Hydrogen at the focus of a hard spheroid

Let r₁ and r₂ be the distances from z = −0.5 and z = 0.5 on the axis. An electron is kept to r₁ + r₂ < 1.25, with ψ = 0 on the boundary and H = −½∇² − 1/r₂, in atomic units. Enclose E, the lowest level with L_z = 0, in the 3D continuum.

Bounds are rounded outwards (lower ones down, upper ones up), as are the least and greatest ratios before they are added. Gaps come from the printed numbers.

Removing the wall gives E ≥ −1/2. The ball of radius 0.125 about the nucleus fits inside, so a local-energy bound in it gives E ≤ 296.3. The ball of radius 1.125 contains the cavity, so a local-energy bound in it gives E ≥ 1.6072.

With ξ, η = (r₁ ± r₂) and ψ = f(ξ)g(η), 2r₁r₂(H − ε)ψ/ψ = α(ξ) + β(η), where
  αf = (1 − ξ²)f″ − 2ξf′ − (½εξ² + ξ)f,
  βg = (η² − 1)g″ + 2ηg′ + (½εη² − η)g.
For positive f and g that vanish at the wall, min α + min β ≥ 0 proves E ≥ ε, and max α + max β ≤ 0 proves E ≤ ε, since (H − ε)ψ/ψ then has one sign (Barta). Put ξ = 1 + 0.25t in f and η = 1 − 2t in g, with derivatives in t from now on. When a quotient's numerator and denominator are expanded in t^j(1 − t)^(n − j), it is a weighted mean of the ratios of their coefficients.

At ε = 23:
  αf = −(8t + t²)f″ − (8 + 2t)f′ − (12.5 + 6t + 0.71875t²)f, and a finite α needs f″(1) = −(10/9)f′(1),
  f = (1 − t)(14 − 5t) = 14 − 19t + 5t²,
  α = (−23 + 8.5t + 19.9375t² + 3.59375t³)/(14 − 5t),
  with ratios −23/14 ≈ −1.643, −60.5/37 ≈ −1.635, −32.0625/32 ≈ −1.002, 9.03125/9 ≈ 1.003.
  βg = −(t − t²)g″ − (1 − 2t)g′ + (10.5 − 44t + 46t²)g,
  g = 2 + 14t + 11t² − 46t³ − 7t⁴ + 35t⁵ − t⁶ − 7t⁷,
  β = (7 + 43t + 71.5t² − 763t³ + 1441.5t⁴ − 354.5t⁵ − 1571.5t⁶ + 1188.5t⁷ + 262t⁸ − 322t⁹)/(2 + 14t + 11t² − 46t³ − 7t⁴ + 35t⁵ − t⁶ − 7t⁷),
  with ratios 7/2 ≈ 3.500, 106/32 ≈ 3.313, 667.5/195 ≈ 3.423, 1529.5/591 ≈ 2.588, 1655/984 ≈ 1.682, 1802.5/927 ≈ 1.944, 1664/486 ≈ 3.424, 274.5/135 ≈ 2.033, 43.5/19 ≈ 2.289, 2.5/1 ≈ 2.500.
Since −1.65 + 1.68 > 0, E ≥ 23.

At ε = 28:
  αf = −(8t + t²)f″ − (8 + 2t)f′ − (15 + 7.25t + 0.875t²)f,
  f = (1 − t)(42 − 14t − 2t² + t³) = 42 − 56t + 12t² + 3t³ − t⁴,
  α = (−182 + 81.5t − 17.25t² − 8.25t³ − 5.5t⁴ − 0.875t⁵)/(42 − 14t − 2t² + t³),
  with ratios −182/42 ≈ −4.333, −828.5/196 ≈ −4.227, −1511.25/362 ≈ −4.175, −1391/331 ≈ −4.202, −657.75/150 ≈ −4.385, −132.375/27 ≈ −4.903.
  βg = −(t − t²)g″ − (1 − 2t)g′ + (13 − 54t + 56t²)g,
  g = 2 + 19t + 25t² − 63t³ − 84t⁴ + 177t⁵ − 84t⁶ + 9t⁷,
  β = (7 + 77t + 128t² − 517t³ − 2395t⁴ + 11643t⁵ − 19323t⁶ + 15069t⁷ − 5190t⁸ + 504t⁹)/(2 + 19t + 25t² − 63t³ − 84t⁴ + 177t⁵ − 84t⁶ + 9t⁷),
  with ratios 7/2 ≈ 3.500, 140/37 ≈ 3.784, 996/249 ≈ 4.000, 3123/812 ≈ 3.846, 2385/1379 ≈ 1.730, 2665/1269 ≈ 2.100, 2339/631 ≈ 3.707, 349/163 ≈ 2.141, 49/21 ≈ 2.333, 3/1 ≈ 3.000.
Since −4.17 + 4.00 < 0, E ≤ 28.

Polynomials fitted to flatten α and β do better, and are checked exactly. Numerical solutions guide the fits and each ε. The ranges are taken at ε ≈ E, and gaps are relative to the rise 25.6 above the free level.
degree | range of α | range of β | lower | upper | relative gap | seconds
2 | 2.1 | 5.6 | 20 | 43 | 0.90 | 0.1
3 | 0.48 | 4.5 | 20 | 41 | 0.82 | 0.2
4 | 0.018 | 1.1 | 24.1 | 26.7 | 0.10 | 0.1
6 | 3.5e-5 | 0.10 | 25.03 | 25.25 | 0.0086 | 0.09
8 | 3.4e-8 | 0.0054 | 25.129 | 25.141 | 4.7e-4 | 0.1
11 | 3.4e-13 | 6.3e-5 | 25.13498 | 25.13512 | 5.5e-6 | 0.2
15 | 1.0e-14 | 1.8e-8 | 25.135050387 | 25.135050426 | 1.5e-9 | 0.2
α and β approach the separation constants −2.677 and 2.677 (uncertified).

Scaling the wall and both foci together:
focus's z | lower | upper
0.35 | 52.68343 | 52.68344
0.45 | 31.31239 | 31.31240
0.5 | 25.13505 | 25.13506
0.7 | 12.35113 | 12.35114